Proving the ground-state spin of two spin-1 ions bridged by a radical ligand as the crystal field varies

The cluster has five orbitals and five electrons, with model parameters in eV:
- ions A and B: orbitals d₁ and d₂ at ε = −12.5; U = 8, J = 1
- ligand L: orbital π at ε = −0.5; U = 3
Each atom has Σ εᵢnᵢ + U Σ nᵢ↑nᵢ↓, plus Kanamori's (U − 5J/2)nᵢnⱼ − 2J Sᵢ·Sⱼ + J(c†ᵢ↑c†ᵢ↓cⱼ↓cⱼ↑ + h.c.) for each pair of its orbitals. The hopping −t Σσ (c†ᵢσ cⱼσ + h.c.) has t = 0.3 for A(d₁)–L(π) and B(d₁)–L(π).

Let H(λ) be this Hamiltonian with λ eV added to the levels of A(d₁) and B(d₁). E(S) is the finite model's lowest energy with five electrons and total spin S. Which spin is lowest at each point of 1.5 ≤ λ ≤ 4?

Lower bounds are rounded down (after a tiny safety margin that can shift even round values), intervals where the spin is proved are rounded inwards, and those that contain a crossing outwards. Percentages come from the printed intervals.

Values on a grid prove nothing in between, but each E is a minimum of functions linear in λ, and so is concave. It therefore lies above the chord through any two lower bounds, between their points, and below the straight line ⟨H(λ)⟩ of any one trial state, whose slope is that state's occupation of the raised orbitals. The lower bounds below come from verified Cholesky factorizations (the numbers of multiplets are 75 for S = 1/2 and 24 for S = 3/2; 0.1 s in all), and the lines from the lowest state at each point, rounded upwards.

λ | E(1/2) ≥ | line above E(1/2) | E(3/2) ≥ | line above E(3/2) | other spins ≥
1.5 | −37.5723 | −40.5898 + 2.0118λ | −37.5900 | −40.6116 + 2.0145λ | −37.5001
2 | −36.5674 | −40.5836 + 2.0082λ | −36.5840 | −40.6041 + 2.0102λ | −36.5001
2.5 | −35.5640 | −40.5777 + 2.0056λ | −35.5797 | −40.5968 + 2.0069λ | −35.5001
2.8 | −34.9630 | −37.9864 + 1.0799λ | −34.9779 | −40.5925 + 2.0053λ | −34.9001
2.815 | −34.9468 | −37.984 + 1.079λ | −34.9479 | −40.5923 + 2.0052λ | −34.8701
2.85 | −34.9244 | −35.345 + 0.1476λ | −34.8777 | −40.5918 + 2.005λ | −34.8001
4 | −34.8023 | −35.1069 + 0.0762λ | −33.6515 | −37.805 + 1.0384λ | −32.5001

The lines above E(1/2) from λ = 2.85 and 4 meet at λ ≈ 3.334734, at a height of −34.8528. The nearest rival chord, under E(3/2), is at −34.3608 there and clears both ends too, so S = 1/2 on that whole interval. Between λ = 2.85 and 2.815, the chord under E(3/2) minus the line −35.345 + 0.1476λ above E(1/2) goes from 0.04664 to −0.018394, which gives S = 1/2 from 2.85 down to 2.825. The points were chosen one at a time, each near the middle of a long stretch that was still open. Using every interval's chords and the lines from its two ends, they decide this much:

point added | proved | share of the range left open
1.5 and 4 | S = 3/2 on (1.5, 1.51); S = 1/2 on (3.24, 4) | 69%
2 | S = 3/2 on (1.5, 2.01); S = 1/2 on (3.18, 4) | 47%
2.5 | S = 3/2 on (1.5, 2.51); S = 1/2 on (3.05, 4) | 22%
2.8 | S = 3/2 on (1.5, 2.807); S = 1/2 on (2.882, 4) | 3.0%
2.85 | S = 3/2 on (1.5, 2.812); S = 1/2 on (2.817, 4) | 0.20%
2.815 | S = 3/2 on (1.5, 2.8156); S = 1/2 on (2.8164, 4) | 0.032%

The quartet and the doublet cross somewhere in 2.8156 ≤ λ ≤ 2.8164. At λ = 2.815 their lines' slopes are 2.0052 and 1.079, so raising λ favours the doublet.